TM gap above band 5 of a square photonic crystal of round rods, with plane group p4

Light in the plane of an infinite crystal obeys −∇²E = (2πν)² εE, for the field perpendicular to the plane, where ν is 1 over the vacuum wavelength. The cell is spanned by perpendicular vectors of length 1. With centres in fractional coordinates, ε = 6 in discs of radius 0.11 centred at (0.05, 1/4), (1/4, 0.95), (3/4, 0.05) and (0.95, 3/4); ε = 6 in a disc of radius 0.05 centred at (1/2, 1/2); and ε = 1 elsewhere. Bound max ν₅(k) and min ν₆(k) over the Brillouin zone.

Bounds, including that on |k|, are rounded outwards (lower ones down, upper ones up). So are the percentages that bound gap/midgap, which come from the printed bounds on ν.

Wave vectors are listed in the reciprocal basis, so exp(2πi G·r) is periodic for integers G = (h, j), and |G|² = h² + j². The discs fill f = 4×π×0.11² ≈ 0.1521 and π×0.05² ≈ 0.007854 of the cell. So ε has mean 1.800 and Fourier coefficients 5 × Σ f F S, where F = 2J₁(x)/x at x = 2π|G| × radius, and S is the mean of exp(−2πi G·r) over the centres. These are the first few, with each entry calculated from unrounded values:

G | G² | x | F | S | coefficient
(1, 0) | 1 | 0.69, 0.31 | 0.941, 0.988 | 0.476, −1 | 0.302
(1, 1) | 2 | 0.98, 0.44 | 0.885, 0.976 | 0, 1 | 0.038
(2, 0) | 4 | 1.38, 0.63 | 0.779, 0.951 | −0.095, 1 | −0.019
(2, 1) | 5 | 1.55, 0.70 | 0.730, 0.940 | −0.769, −1 | −0.464
(1, 2) | 5 | 1.55, 0.70 | 0.730, 0.940 | −0.182, −1 | −0.138
(2, 2) | 8 | 1.95, 0.89 | 0.593, 0.904 | −0.809, 1 | −0.329
(3, 0) | 9 | 2.07, 0.94 | 0.551, 0.893 | 0.294, −1 | 0.088

Write [g] for a function's matrix in the kept plane waves. Ritz's method, with [ε], gives upper bounds. By Cauchy–Schwarz, multiplication by a positive g is at least the operator that is [1/g]⁻¹ on those waves and 0 on the rest. Apply that to g = c − ε, with a constant c > 6. The omitted waves then decouple and see ε = c. So replacing [ε] by c − [1/g]⁻¹ gives lower bounds, so long as each omitted wave has |k + G|² ≥ cν².

Symmetry and time reversal leave 1/4 of the zone, a triangle with corners Γ = (0, 0), M = (1/2, 1/2) and M′ = (1/2, −1/2). There |k| ≤ 0.708, so c = (least omitted |G| − 0.708)²/1.2², rounded down, serves up to ν = 1.2. Where a coarse search puts the edges:

waves | next G² | c | ν₅ at M | ν₆ at X = (1/2, 0) | time
13 | 5 | 1.62 | ≤ 0.939, no lower bound | ≤ 1.025, no lower bound | 4 ms
45 | 16 | 7.52 | [0.760, 0.835] | [0.884, 1.003] | 11 ms
137 | 45 | 25 | [0.8191, 0.8257] | [0.9819, 0.9886] | 47 ms
349 | 113 | 68.3 | [0.8237, 0.8250] | [0.9864, 0.9879] | 0.4 s

With 349 waves, the symmetry points and corners have:

k | vacuum ν² | ν₅ | ν₆
Γ | 0, 1 (×4), 2 (×4) | [0.753, 0.756] | [1.096, 1.099]
X = (1/2, 0) | 1/4 (×2), 5/4 (×4) | [0.804, 0.806] | [0.986, 0.988]
M | 1/2 (×4), 5/2 (×8) | [0.823, 0.825] | [1.122, 1.124]

The quadratic form is convex in k. So on a triangle, the top Ritz value in the centre's five lowest states is greatest at a corner, and bounds ν₅ from above. Five triangles give ν₅ ≤ 0.8599:

corners | its ν there
Γ, (1/4, 1/4), (1/2, 0) | 0.8124, 0.8211, 0.8479
Γ, (1/2, 0), (1/4, −1/4) | 0.8040, 0.8598, 0.8134
(1/4, −1/4), (1/2, 0), M′ | 0.8186, 0.8599, 0.8555
(1/4, 1/4), (1/2, 1/4), (1/2, 0) | 0.8061, 0.8166, 0.8384
(1/4, 1/4), M, (1/2, 1/4) | 0.8155, 0.8441, 0.8137

For ν₆, take the lower-bound form, replace it by its tangent in k at the centre, and add a large penalty, of rank five, on its own five lowest states there. The least eigenvalue is then at most ν₆², and concave in k, so it's least at a corner. Five triangles give ν₆ ≥ 0.9432:

corners | its ν there
Γ, (1/4, 1/4), (1/4, 0) | 1.0742, 0.9755, 1.0124
Γ, (1/2, 0), M′ | 0.9492, 0.9601, 1.0152
(1/4, 0), (1/4, 1/4), (1/2, 0) | 1.0166, 1.0024, 0.9502
(1/4, 1/4), (1/2, 1/4), (1/2, 0) | 1.0024, 1.0419, 0.9432
(1/4, 1/4), M, (1/2, 1/4) | 0.9924, 1.1060, 1.0397

Now bisect the worst cell repeatedly, each half keeping its parent's bound if that is better.

triangles | max ν₅ ≤ | min ν₆ ≥ | gap/midgap ≥ | time
1 + 1 | 0.9969 | 0.7836 | not proved | 83 ms
5 + 5 | 0.8599 | 0.9432 | 9.2% | 0.7 s
20 + 20 | 0.8273 | 0.9789 | 16.7% | 2.7 s
80 + 80 | 0.8250 | 0.9864 | 17.8% | 10 s

So 0.8250 < ν < 0.9864 has no TM mode. Conversely ν₅ ≥ 0.8237 at M′ and ν₆ ≤ 0.9879 at X = (1/2, 0), which encloses both edges and limits the ratio to 18.2%. Before rounding, the cutoff's uncertainty in those two levels makes up nearly all of the enclosures' combined width. Those two Ritz states hold 85% and 35% of their electric energy where ε = 6.

TE modes fill this gap: band 4 runs from below 0.63 at M to above 0.954 at X = (1/2, 0) and band 5 runs from below 0.888 at Γ to above 1.199 at M.

With 145 waves and other sizes:

radius | max ν₅ | min ν₆
0.095, 0.035 | [0.869, 0.881] | [1.030, 1.039]
0.105, 0.045 | [0.832, 0.843] | [0.997, 1.007]
0.115, 0.055 | [0.800, 0.810] | [0.958, 0.969]
0.125, 0.065 | [0.773, 0.782] | [0.915, 0.928]

Raising ε anywhere lowers every frequency, so 0.881 < ν < 0.915 stays free of TM modes even if each radius errs independently by up to 0.015.